He₇¹³⁺ as a centred octahedron: a two-sided bound from Temple's inequality, with the next level bounded by Sturmians

An electron moves around these fixed nuclei, with positions (x, y, z) in bohr:
  1: charge 2 at (0, 0, 0)
  2: charge 2 at (1, 0, 0)
  3: charge 2 at (0, 1, 0)
  4: charge 2 at (−1, 0, 0)
  5: charge 2 at (0, −1, 0)
  6: charge 2 at (0, 0, 1)
  7: charge 2 at (0, 0, −1)
E is the ground-state energy. In atomic units, without the constant repulsion between the nuclei, H = −∇²/2 + V, where V is the sum over the nuclei of −(charge)/(distance from the nucleus). Write Δ for ∇².
A variational calculation with many Gaussians gives E ≈ −13.805 (computed). It guides the search, but the proof does not rely on it. The task is to bound E from both sides, without a basis set. Proved bounds are rounded outwards at each step, and the window comes from the printed bounds.

Let E₁ be the next level among states that are even in x, y and z, as the lowest one is. On these states (H − E)(H − E₁) ≥ 0, as no level lies between. For a trial state with mean ⟨H⟩ < E₁ and variance σ² = ⟨H²⟩ − ⟨H⟩², that gives
  ⟨H⟩ − σ²/(E₁ − ⟨H⟩) ≤ E ≤ ⟨H⟩ (Temple's inequality).
E₁ may be replaced by a proved lower bound that is still above ⟨H⟩, but not by a variational estimate, which is too high. So first bound E₁ from below.

Let T = (k² − ∇²)/2. By the Birman–Schwinger principle, H has as many levels below −k²/2 as −kT⁻¹V has eigenvalues above k. For one nucleus of charge Z, that operator's eigenvalues are Z/n, and its eigenfunctions are the Sturmians of shell n, which are hydrogen-like orbitals that all have the exponent k. Keep the shells n ≤ N on each nucleus, and raise its other eigenvalues to Z/(N + 1). In the inner product ⟨f|T|g⟩, that gives
  −kT⁻¹V ≤ C + F,
where the number C is the sum of Z/(N + 1) over the nuclei, and F is the sum of Z(1/n − 1/(N + 1)) times the projection on each shell that is kept. F has finite rank, so its eigenvalues are those of a small matrix of the Sturmians' overlaps. These are polynomials times exponentials, such as (1 + kR) exp(−kR) for two 1s Sturmians a distance R apart. If C plus F's second largest eigenvalue on these states is at most k, then E₁ ≥ −k²/2. Each step tries one more shell on each group of nuclei, up to N = 3, and keeps the best if it gains enough. Here are the smallest such k, rounded up, as shells are added, where N is listed for the groups of nuclei {1} and {2, 3, 4, 5, 6, 7}:
  N | size of the matrix | C | k | F's two largest eigenvalues | −k²/2, rounded down
  1, 1 | 4 | 7.000 | 8 | 1.008, 1.000 | −32.00
  2, 1 | 5 | 6.667 | 7.67 | 1.334, 1.002 | −29.42
  1, 2 | 10 | 5.000 | 6.34 | 1.345, 1.330 | −20.10 (kept)
  2, 2 | 11 | 4.667 | 6 | 1.419, 1.328 | −18.00
  1, 3 | 22 | 4.000 | 5.5 | 1.604, 1.494 | −15.13 (kept)
  2, 3 | 23 | 3.667 | 5.16 | 1.886, 1.492 | −13.32 (kept)
  3, 3 | 26 | 3.500 | 5.03 | 2.097, 1.522 | −12.66 (kept)
At k = 5.03, the condition was verified in interval arithmetic, which proves E₁ ≥ −12.66.

Terms that are alike share a coefficient, and are written as sums:
  Σ is over all the nuclei
  Σ_A is over nucleus 1
  Σ_B is over nuclei 2, 3, 4, 5, 6 and 7
  Σ_K is over the pairs (1, 2), (1, 3), (1, 4), (1, 5), (1, 6) and (1, 7), 1.0 apart
  Σ_L is over the pairs (2, 3), (2, 5), (2, 6), (2, 7), (3, 4), (3, 6), (3, 7), (4, 5), (4, 6), (4, 7), (5, 6) and (5, 7), 1.4 apart
  Σ_T is over the triples (1, 2, 3), (1, 2, 5), (1, 2, 6), (1, 2, 7), (1, 3, 4), (1, 3, 6), (1, 3, 7), (1, 4, 5), (1, 4, 6), (1, 4, 7), (1, 5, 6) and (1, 5, 7)
Inside a sum, a, b and d are the electron's distances from the first, second and third nucleus. So |∇a| = 1 and Δa = 2/a, and c = ∇a·∇b is the cosine of the angle between the directions to the two nuclei. Also r² = x² + y² + z².

Now take ψ = P, with P a combination of Slater-like functions, so that Hψ = VP − ΔP/2. The variance is the mean square of Hψ/ψ − ⟨H⟩, the deviation of the local energy. The tables of regions show where that is large, but do not steer the search. Each round scans a fixed list of functions, with exponents and constants sized from the variational calculation, skipping any that are nearly combinations of those in use. Of the candidates that do not raise ⟨H⟩ too far, it keeps the one that gives the least σ². The others shown are sampled afterwards, favouring a low σ² or ⟨H⟩ but leaving out near-ties with the one kept. These rounds are only computed, and the last state is then treated rigorously.

Using the computed E, draw an exponent at random near 0.9√(−2E), and round it. Start with equal orbitals on all the nuclei, P = Σ(exp(−5.1a)).
Then ⟨H⟩ ≈ −8.7 and σ² ≈ 220. As ⟨H⟩ is above −12.66, this gives no lower bound yet.

Round 1. The variance comes from these regions:
  region | probability | share of σ² | mean deviation there
  within 0.3 of nucleus 1 | 8% | 11% | 2
  within 0.3 of nucleus 2, 3, 4, 5, 6 or 7 | 44% | 75% | 8
  elsewhere | 48% | 14% | −8
Some of the candidates have these Laplacians:
  f = Σ_K((a + b) exp(−2.55a − 2.55b)), Δf = Σ_K((2/a − 5.1(a + b)/a + 2/b − 5.1(a + b)/b − 10.2(1 + c) + 13.005(1 + c)(a + b)) exp(−2.55a − 2.55b)).
  f = Σ_B(exp(−5.1a)/(0.5 + a)), Δf = Σ_B((−10.2/(a(0.5 + a)) + 26.01/(0.5 + a) − 2/(a(0.5 + a)²) + 10.2/(0.5 + a)² + 2/(0.5 + a)³) exp(−5.1a)).
With the coefficients that minimize σ² for each of the 79 candidates, the results include:
  function | its coefficient | ⟨H⟩ | σ²
  Σ_L(exp(−5.1b)/(2 + a) + exp(−5.1a)/(2 + b)) | −0.44 | −9.574 | 215
  Σ_K((a + b) exp(−2.55a − 2.55b)) | 32 | −13.798 | 0.155
  Σ_T(exp(−1.7a − 1.7b − 1.7d)) | 47 | −13.773 | 0.504
  Σ_B(exp(−5.1a)/(0.5 + a)) | −0.32 | −11.018 | 87.2
Keep Σ_K((a + b) exp(−2.55a − 2.55b)). Rounded, P = Σ(exp(−5.1a)) + 30 Σ_K((a + b) exp(−2.55a − 2.55b)).
Then ⟨H⟩ ≈ −13.80 and σ² ≈ 0.16. Temple's correction is about 0.16/1.1 ≈ 0.15.

Round 2. The variance comes from these regions:
  region | probability | share of σ² | mean deviation there
  within 0.3 of nucleus 1 | 14% | 68% | −0.5
  within 0.3 of nucleus 2, 3, 4, 5, 6 or 7 | 6% | 25% | 0.5
  elsewhere | 80% | 7% | 0.04
Some of the candidates have these Laplacians:
  f = Σ_K(exp(−7.5a − 7.5b)), Δf = Σ_K((−15/a − 15/b + 112.5(1 + c)) exp(−7.5a − 7.5b)).
  f = Σ_K((b² − a²) exp(−15b)), Δf = Σ_K((30a²/b − 90b − 225a² + 60ac + 225b²) exp(−15b)).
  f = Σ_B(exp(−5.1a)), Δf = Σ_B((26.01 − 10.2/a) exp(−5.1a)).
  f = Σ_K(exp(−5.1a)/(0.5 + b)), Δf = Σ_K((−10.2/(a(0.5 + b)) + 26.01/(0.5 + b) − 2/(b(0.5 + b)²) + 10.2c/(0.5 + b)² + 2/(0.5 + b)³) exp(−5.1a)).
  f = Σ_K(exp(−4.08a − 1.02b)), Δf = Σ_K((−8.16/a − 2.04/b + 1.0404(17 + 8c)) exp(−4.08a − 1.02b)).
  f = r² exp(−5.1√(0.3 + r²)), Δf = (6 + 26.01r⁴/(0.3 + r²) + 5.1r⁴/((0.3 + r²)√(0.3 + r²)) − 35.7r²/√(0.3 + r²)) exp(−5.1√(0.3 + r²)).
With the coefficients that minimize σ² for each of the 78 candidates, the results include:
  function | its coefficient | ⟨H⟩ | σ²
  Σ_K(exp(−7.5a − 7.5b)) | 350 | −13.8013 | 0.0614
  Σ_K((b² − a²) exp(−15b)) | 0.11 | −13.7969 | 0.135
  Σ_B(exp(−5.1a)) | −0.65 | −13.8037 | 0.0192
  Σ_K(exp(−5.1a)/(0.5 + b)) | 0.46 | −13.8037 | 0.0188
  Σ_K(exp(−4.08a − 1.02b)) | 1.1 | −13.8045 | 0.0140
  r² exp(−5.1√(0.3 + r²)) | −28 | −13.8013 | 0.143
Keep Σ_K(exp(−4.08a − 1.02b)). Rounded, P = Σ(exp(−5.1a)) + 39 Σ_K((a + b) exp(−2.55a − 2.55b)) + 1.1 Σ_K(exp(−4.08a − 1.02b)).
Then ⟨H⟩ ≈ −13.804 and σ² ≈ 0.014. Temple's correction is about 0.014/1.1 ≈ 0.013.

Round 3. The variance comes from these regions:
  region | probability | share of σ² | mean deviation there
  within 0.3 of nucleus 1 | 15% | 2% | −0.022
  within 0.3 of nucleus 2, 3, 4, 5, 6 or 7 | 6% | 44% | 0.07
  in between | 79% | 53% | within ±0.005
  over 1 from every nucleus | under 0.5% | 1% | −0.24
Some of the candidates have these Laplacians:
  f = Σ_K(exp(−2.55a − 5.1b)), Δf = Σ_K((−5.1/a − 10.2/b + 6.5025(5 + 4c)) exp(−2.55a − 5.1b)).
  f = Σ_L(b² exp(−5.1a) + a² exp(−5.1b)), Δf = Σ_L((6 − 10.2b²/a + 26.01b² − 20.4bc) exp(−5.1a) + (6 − 10.2a²/b + 26.01a² − 20.4ac) exp(−5.1b)).
  f = Σ_K((a − b)² exp(−2.55a − 2.55b)), Δf = Σ_K((4(a − b)/a − 5.1(a − b)²/a − 4(a − b)/b − 5.1(a − b)²/b + 4(1 − c) + 13.005(1 + c)(a − b)²) exp(−2.55a − 2.55b)).
  f = Σ_A(exp(−5.1a)/(2 + a)), Δf = Σ_A((−10.2/(a(2 + a)) + 26.01/(2 + a) − 2/(a(2 + a)²) + 10.2/(2 + a)² + 2/(2 + a)³) exp(−5.1a)).
  f = Σ_B(a exp(−5.1a)), Δf = Σ_B((2/a − 20.4 + 26.01a) exp(−5.1a)).
With the coefficients that minimize σ² for each of the 77 candidates, the results include:
  function | its coefficient | ⟨H⟩ | σ²
  Σ_K(exp(−2.55a − 5.1b)) | 4.4 | −13.80472 | 0.00831
  Σ_L(b² exp(−5.1a) + a² exp(−5.1b)) | −0.034 | −13.80450 | 0.0122
  Σ_T(exp(−1.7a − 1.7b − 1.7d)) | 5.5 | −13.80476 | 0.00879
  Σ_K((a − b)² exp(−2.55a − 2.55b)) | −1.8 | −13.80471 | 0.0131
  Σ_A(exp(−5.1a)/(2 + a)) | −0.84 | −13.80461 | 0.0137
  Σ_B(a exp(−5.1a)) | −0.73 | −13.80498 | 0.0105
Keep Σ_K(exp(−2.55a − 5.1b)). Rounded, P = Σ(exp(−5.1a)) + 52 Σ_K((a + b) exp(−2.55a − 2.55b)) + 1.7 Σ_K(exp(−4.08a − 1.02b)) + 4.4 Σ_K(exp(−2.55a − 5.1b)).
Then ⟨H⟩ ≈ −13.8047 and σ² ≈ 0.0083. Temple's correction is about 0.0083/1.1 ≈ 0.0075.

Round 4. The variance comes from these regions:
  region | probability | share of σ² | mean deviation there
  within 0.3 of nucleus 1 | 15% | 2% | −0.008
  within 0.3 of nucleus 2, 3, 4, 5, 6 or 7 | 6% | 22% | 0.12
  in between | 79% | 74% | −0.01
  over 1 from every nucleus | under 0.5% | 2% | −0.24
Some of the candidates have these Laplacians:
  f = Σ_K(exp(−1.02a − 4.08b)), Δf = Σ_K((−2.04/a − 8.16/b + 1.0404(17 + 8c)) exp(−1.02a − 4.08b)).
  f = Σ_L(exp(−4.08a − 1.02b) + exp(−1.02a − 4.08b)), Δf = Σ_L((−8.16/a − 2.04/b + 1.0404(17 + 8c)) exp(−4.08a − 1.02b) + (−2.04/a − 8.16/b + 1.0404(17 + 8c)) exp(−1.02a − 4.08b)).
With the coefficients that minimize σ² for each of the 76 candidates, the results include:
  function | its coefficient | ⟨H⟩ | σ²
  Σ_L(b² exp(−5.1a) + a² exp(−5.1b)) | 0.32 | −13.80479 | 0.00736
  Σ_K(exp(−1.02a − 4.08b)) | −2.0 | −13.80508 | 0.00430
  Σ_L(exp(−4.08a − 1.02b) + exp(−1.02a − 4.08b)) | −0.65 | −13.80502 | 0.00449
  Σ_K((b² − a²) exp(−15b)) | −0.029 | −13.80480 | 0.00804
Keep Σ_K(exp(−1.02a − 4.08b)). Rounded, P = Σ(exp(−5.1a)) + 35 Σ_K((a + b) exp(−2.55a − 2.55b)) + 0.9 Σ_K(exp(−4.08a − 1.02b)) + 6 Σ_K(exp(−2.55a − 5.1b)) − 2 Σ_K(exp(−1.02a − 4.08b)).
Then ⟨H⟩ ≈ −13.8051 and σ² ≈ 0.0044. Temple's correction is about 0.0044/1.1 ≈ 0.0040.
One more round finds a smaller σ², but it is below the search's preset floor on σ², so that state is not kept, and the search stops.

For the last state kept, integration with interval arithmetic on boxes, with separate bounds at the nuclei and far away, gives −13.80540 ≤ ⟨H⟩ ≤ −13.80475 and σ² ≤ 0.00447. Temple's correction is at most 0.00447/1.14 ≤ 0.00393, which proves −13.80933 ≤ E ≤ −13.80475, a window of 0.0046.